Temple and Lehmann bounds for a Coulomb-plus-two-thirds-power potential for bottomonium in the s wave

In the continuum in three dimensions, H = −0.2∇² + V(r), in GeV and GeV⁻¹, for two quarks of mass 5, with V(r) = −0.4/r + 0.4r^(2/3). Bound the lowest level E with ℓ = 0, using N-term polynomials in r times r e^(−1.5r) or in r² times r e^(−0.6r²) as reduced radial functions. Errors are relative to the kinetic energy.

Bounds are rounded outwards (lower ones down, upper ones up), and Temple's parameter ρ is rounded down. Errors and the gap come from the printed numbers.

Temple's bound, E ≥ ⟨H⟩ − σ²/(ρ − ⟨H⟩) with σ² = ⟨H²⟩ − ⟨H⟩², follows from (H − E)(H − ρ) ≥ 0. It needs a ρ above ⟨H⟩ and no higher than the rest of this sector's spectrum. Interval arithmetic shows V ≥ 0.9196 − 0.996/r. That Coulomb potential, a constant plus 0.2[−b/r] with b = 4.98, adds 0.2[−b²/(2n + 2)²] to that constant for n nodes. It therefore has its second level at 0.9196 + 0.2[−(4.98/4)²] ≈ 0.6096, so take ρ = 0.6. For reference, node counting gives 0.227786601 < E < 0.227786602, with a kinetic energy near 0.414. The tables give the N-term Ritz upper bound, that state's variance and Temple bound, and Lehmann's lower bound. Brackets give errors from the middle of the node count's interval.

For u = r e^(−1.5r), Hu/u = 0.2/r − 0.45 + 0.4r^(2/3). ⟨1/r⟩ = 3/2 = 1.5 and ⟨r^(2/3)⟩ ≈ 0.964433, so ⟨H⟩ ≈ 0.235773. The square is 0.04/r² − 0.18/r + 0.16/r^(1/3) + 0.2025 − 0.36r^(2/3) + 0.16r^(4/3), so ⟨H²⟩ ≈ 0.180000 − 0.270000 + 0.173598 + 0.202500 − 0.347196 + 0.171224 ≈ 0.110126 and σ² ≈ 0.054537. Temple subtracts 0.054537/0.36423 ≈ 0.1497.
With u normalized and ru added, the matrices of 1, H and H² are S ≈ [[1, 1], [1, 1.33333]], H ≈ [[0.235773, 0.2215], [0.2215, 0.533445]] and G ≈ [[0.110126, −0.0623519], [−0.0623519, 0.535367]]. From the unrounded entries, Ritz's equation is λ² − 1.21442λ + 0.230129 ≈ 0. Lehmann's bound, the best Temple bound in the span, is the root below ρ of det(G − ρH − λ(H − ρS)), here λ² − 4.71832λ + 0.971739 ≈ 0.
N | Ritz | its σ² | its Temple bound | Lehmann
1 | 0.2358 (1.9%) | 0.0545 | 0.086 (34%) | 0.086 (34%)
2 | 0.2350 (1.7%) | 0.0375 | 0.132 (23%) | 0.215 (3.1%)
3 | 0.22828 (0.12%) | 0.00142 | 0.2244 (0.82%) | 0.22691 (0.21%)
4 | 0.227806 (0.0047%) | 0.000328 | 0.22692 (0.21%) | 0.22760 (0.045%)
6 | 0.2277880 (0.00034%) | 5.61×10⁻⁶ | 0.227772 (0.0035%) | 0.2277814 (0.0013%)
8 | 0.227786664 (0.000015%) | 3.38×10⁻⁶ | 0.2277775 (0.0022%) | 0.2277850 (0.00039%)
At N = 8 (0.1 s), the Ritz state's innermost 1% of probability carries 91% of σ², and its outermost 1% carries 1%. The node count's ρ = 0.779 would take Lehmann's bound to 0.22778563 (0.00023%).

For u = r e^(−0.6r²), Hu/u = −0.4/r + 0.72 + 0.4r^(2/3) − 0.288r². ⟨1/r⟩ = 0.4√30/√π ≈ 1.2360774, ⟨r^(2/3)⟩ ≈ 0.99883114 and ⟨r²⟩ = 5/4 = 1.25, so ⟨H⟩ ≈ 0.265101. The square is 0.16/r² − 0.576/r − 0.32/r^(1/3) + 0.5184 + 0.576r^(2/3) + 0.2304r + 0.16r^(4/3) − 0.41472r² − 0.2304r^(8/3) + 0.082944r⁴, so ⟨H²⟩ ≈ 0.38400 − 0.71198 − 0.33239 + 0.51840 + 0.57533 + 0.23733 + 0.17304 − 0.51840 − 0.35159 + 0.21600 ≈ 0.18974 and σ² ≈ 0.11946. Temple subtracts 0.11946/0.33490 ≈ 0.3567.
Adding r²u gives S ≈ [[1, 1.25], [1.25, 2.60417]], H ≈ [[0.265101, 0.348371], [0.348371, 1.442]] and G ≈ [[0.18974, 0.168492], [0.168492, 1.26494]]. From the unrounded entries, Ritz's equation is λ² − 1.21099λ + 0.250479 ≈ 0. Lehmann's is λ² − 1.40654λ − 0.0878090 ≈ 0.
N | Ritz | its σ² | its Temple bound | Lehmann
1 | 0.266 (9.2%) | 0.1195 | −0.092 (77%) | −0.092 (77%)
2 | 0.265 (9.0%) | 0.1235 | −0.104 (80%) | −0.060 (70%)
3 | 0.244 (3.9%) | 0.1093 | −0.064 (70%) | 0.025 (49%)
4 | 0.242 (3.4%) | 0.110 | −0.066 (71%) | 0.027 (48%)
6 | 0.2355 (1.9%) | 0.102 | −0.045 (66%) | 0.049 (43%)
8 | 0.2330 (1.3%) | 0.09576 | −0.028 (62%) | 0.060 (41%)
At N = 8 (80 ms), the Ritz state's innermost 1% of probability carries 81% of σ², and its outermost 1% carries 1%.

With ρ = 0.6, the tables give at best 0.2277850 ≤ E ≤ 0.227786664, a gap of 0.00040%.